Magnetization curves of an Ising model on the square-kagome lattice, with J₁, J₂, J₃ and J₄

The infinite square-kagome lattice has sites (−1,−1), (1,−1), (−1,1), (1,1) of type A and (3,0), (0,3) of type B, repeated with periods (6,0) and (0,6), with metric R² = x² + y². Each site has a spin σ = ±1, and H = Σ J σᵢσⱼ, counting each pair once, with couplings labelled by symmetry class.

class | R² | example | pairs per site
1 | 4 | (−1,1) to (1,1), A–A | 2/3
2 | 5 | (1,1) to (3,0), A–B | 4/3
3 | 8 | (−1,−1) to (1,1), A–A | 1/3
4 | 16 | (1,1) to (5,1), A–A | 2/3

Bound the least energy per site E₀ at each magnetization M from 0 to 1, for (J₁, J₂, J₃, J₄) = (5, 2, −2, 3), (20, 6, 9, 9), (5, 5, 4, 1), (6, 1, 3, −3) and (12, 10, 10, 3).

With spatial averages M = ⟨σ⟩ and C = ⟨σᵢσⱼ⟩, the energy per site is E = (2/3)J₁C₁ + (4/3)J₂C₂ + (1/3)J₃C₃ + (2/3)J₄C₄. An inequality that holds in every state of a small cluster can be averaged over all the cluster's symmetry images. That makes it a linear constraint on these moments in any configuration, periodic or not. Below, a, b, c, … are the values on a cluster's sites, in order, and brackets give the classes of their pairs. Coexisting domains of two structures attain the chord between their points (M, E). Kanamori's method proves a chord to be E₀ by writing E minus the chord as a sum of nonnegative terms. Overall M = (2M_A + M_B)/3.

For (5, 2, −2, 3), E = (10/3)C₁ + (8/3)C₂ − (2/3)C₃ + 2C₄. A search of periodic cells suggests these structures, with moments (M_A, M_B, C₁, C₂, C₃, C₄):
I: σ = +1 only where x + y ≡ 1, 2 mod 3 (6-site cell); (0, −1, −1, 0, 1, −1); M = −1/3, E = −6
II: σ = −1 only where x + y ≡ 1, 2 mod 3 (6-site cell); (0, 1, −1, 0, 1, −1); M = 1/3, E = −6
III: σ = +1 everywhere; (1, 1, 1, 1, 1, 1); M = 1, E = 22/3

On the triangle a (1,−1), b (3,0), c (1,1) [types ABA; ac in class 1; ab, bc in 2], ⟨(a+b+c)²⟩ = 3 + 2C₁ + 4C₂ ≥ 1, as the sum is odd, so L₁ = 1 + C₁ + 2C₂ ≥ 0.
Chord I–II is exact, as E + 6 = (4/3)L₁ + 2(1 + C₁) + (2/3)(1 − C₃) + 2(1 + C₄) ≥ 0.
On (1,1), (5,1) [types AA; in class 4], L₂ = ⟨(1−a)(1−b)⟩ = 1 − 2M_A + C₄ ≥ 0.
On (−1,1), (1,1) [types AA; in class 1], L₃ = ⟨(1−a)(1−b)⟩ = 1 − 2M_A + C₁ ≥ 0.
On (3,0), (1,1) [types BA; in class 2], L₄ = ⟨(1−a)(1−b)⟩ = 1 − M_A − M_B + C₂ ≥ 0.
Chord II–III is exact, as E − (20M − 38/3) = 2L₂ + (10/3)L₃ + (8/3)L₄ + 4(1 − M_B) + (2/3)(1 − C₃) ≥ 0.

So in a field, with energy E − hM, M = 1/3 for 0 < h < 20 and M = 1 for h > 20. A linear program at fixed M also bounds E₀, starting from the range that the one-site moments leave each term alone (Fréchet's inequalities). At the M of II these already give E₀ ≥ −6, which it attains. The L add nothing there.

For (20, 6, 9, 9), E = (40/3)C₁ + 8C₂ + 3C₃ + 6C₄. The candidates are:
I: M = −1/3, E = −49/3
II: M = 1/3, E = −49/3
IV: σ = −1 only where x − y ≡ 1 mod 3 (6-site cell); (1/2, 1, 0, 1/2, 0, 0); M = 2/3, E = 4
III: M = 1, E = 91/3

On the sites of L₃, L₅ = ⟨(1+a)(1+b)⟩ = 1 + 2M_A + C₁ ≥ 0.
On the square a (−1,−1), b (1,−1), c (−1,1), d (1,1) [types AAAA; ab, ac, bd, cd in 1; ad, bc in 3], ⟨(a+b+c+d−1)²⟩ = 5 − 8M_A + 8C₁ + 4C₃ ≥ 1, so L₆ = 1 − 2M_A + 2C₁ + C₃ ≥ 0.
Chord I–II is exact, as E + 49/3 = 4L₁ + 3L₅ + 3L₆ + (1/3)(1 + C₁) + 6(1 + C₄) ≥ 0.
Chord II–IV is exact, as E − (61M − 110/3) = 6L₂ + (22/3)L₃ + 8L₄ + 3L₆ + (37/3)(1 − M_B) ≥ 0.
On (−1,−1), (1,1) [types AA; in class 3], L₇ = ⟨(1−a)(1−b)⟩ = 1 − 2M_A + C₃ ≥ 0.
Chord IV–III is exact, as E − (79M − 146/3) = 6L₂ + (40/3)L₃ + 8L₄ + 3L₇ + (55/3)(1 − M_B) ≥ 0.
So M = 1/3 for 0 < h < 61, M = 2/3 for 61 < h < 79 and M = 1 for h > 79. At M = 1/3 the linear program's bound, with Fréchet's inequalities always kept, drops from −49/3 to −67/3 without L₆. No other single L matters there.

For (5, 5, 4, 1), E = (10/3)C₁ + (20/3)C₂ + (4/3)C₃ + (2/3)C₄. The candidates are:
V: σ = +1 only at (0,−3), (−1,1), (1,1), (−1,5), (1,5), with periods (6,6), (6,−6) (12-site cell); (0, −1/2, 0, −1/2, −1, 0); M = −1/6, E = −14/3
VI: σ = −1 only at (0,−3), (−1,1), (1,1), (−1,5), (1,5), with periods (6,6), (6,−6) (12-site cell); (0, 1/2, 0, −1/2, −1, 0); M = 1/6, E = −14/3
VII: σ = −1 only where x + y ≡ 2, 4, 9 mod 12 (12-site cell); (1/2, 0, 0, −1/2, 0, 0); M = 1/3, E = −10/3
IV: M = 2/3, E = 10/3
III: M = 1, E = 12

On the sites of L₇, L₈ = ⟨(1+a)(1+b)⟩ = 1 + 2M_A + C₃ ≥ 0.
On (3,0), (1,1), (5,1) [types BAA; ab, ac in 2; bc in 4], (a+b+c)² ≥ 1 gives L₉ = 1 + 2C₂ + C₄ ≥ 0.
Chord V–VI is exact, as E + 14/3 = (8/3)L₁ + (1/3)L₆ + (1/3)L₈ + (2/3)L₉ + (2/3)(1 + C₃) ≥ 0.
Chord VI–VII is exact, as E − (8M − 6) = (4/3)L₁ + (8/3)L₄ + L₆ + (1/3)L₇ + (2/3)L₉ ≥ 0.
Chord VII–IV is exact, as E − (20M − 10) = (2/3)L₂ + (4/3)L₃ + (20/3)L₄ + L₆ + (1/3)L₇ ≥ 0.
Chord IV–III is exact, as E − (26M − 14) = (2/3)L₂ + (10/3)L₃ + (20/3)L₄ + (4/3)L₇ + 2(1 − M_B) ≥ 0.
So M = 1/6 for 0 < h < 8, M = 1/3 for 8 < h < 20, M = 2/3 for 20 < h < 26 and M = 1 for h > 26. At M = 1/6 the linear program's bound drops from −14/3 to −6 without L₁, −16/3 without L₆ and −16/3 without L₉. No other single L matters there.

For (6, 1, 3, −3), E = 4C₁ + (4/3)C₂ + C₃ − 2C₄. The candidates are:
VIII: σ = +1 only where x + y ≡ 0 mod 4 (12-site cell); (0, −1, −1, 0, 1, 1); M = −1/3, E = −5
IX: σ = −1 only where x + y ≡ 0 mod 4 (12-site cell); (0, 1, −1, 0, 1, 1); M = 1/3, E = −5
X: σ = −1 only at (1,1), (5,1), (1,5), (5,5), with periods (12,0), (0,12) (24-site cell); (1/2, 1, 0, 1/2, 0, 1); M = 2/3, E = −4/3
III: M = 1, E = 13/3

Chord VIII–IX is exact, as E + 5 = (2/3)L₁ + L₅ + L₆ + (1/3)(1 + C₁) + 2(1 − C₄) ≥ 0.
Chord IX–X is exact, as E − (11M − 26/3) = 2L₃ + (4/3)L₄ + L₆ + (7/3)(1 − M_B) + 2(1 − C₄) ≥ 0.
Chord X–III is exact, as E − (17M − 38/3) = 4L₃ + (4/3)L₄ + L₇ + (13/3)(1 − M_B) + 2(1 − C₄) ≥ 0.
So M = 1/3 for 0 < h < 11, M = 2/3 for 11 < h < 17 and M = 1 for h > 17. At M = 1/3 the linear program's bound drops from −5 to −7 without L₆. No other single L matters there.

For (12, 10, 10, 3), E = 8C₁ + (40/3)C₂ + (10/3)C₃ + 2C₄. The candidates are:
V: M = −1/6, E = −10
VI: M = 1/6, E = −10
II: M = 1/3, E = −20/3
IV: M = 2/3, E = 20/3
III: M = 1, E = 80/3

Chord V–VI is exact, as E + 10 = (14/3)L₁ + (5/3)L₆ + (5/3)L₈ + 2L₉ ≥ 0.
Chord VI–II is exact, as E − (20M − 40/3) = (4/3)L₁ + (20/3)L₄ + (10/3)L₆ + 2L₉ ≥ 0.
Chord II–IV is exact, as E − (40M − 20) = 2L₂ + (4/3)L₃ + (40/3)L₄ + (10/3)L₆ ≥ 0.
Chord IV–III is exact, as E − (60M − 100/3) = 2L₂ + 8L₃ + (40/3)L₄ + (10/3)L₇ + (20/3)(1 − M_B) ≥ 0.
So M = 1/6 for 0 < h < 20, M = 1/3 for 20 < h < 40, M = 2/3 for 40 < h < 60 and M = 1 for h > 60. At M = 1/6 the linear program's bound drops from −10 to −34/3 without L₁, −40/3 without L₆ and −12 without L₉. No other single L matters there.

The searches whose results were kept took 0.01 s, with candidate clusters and inequalities already listed.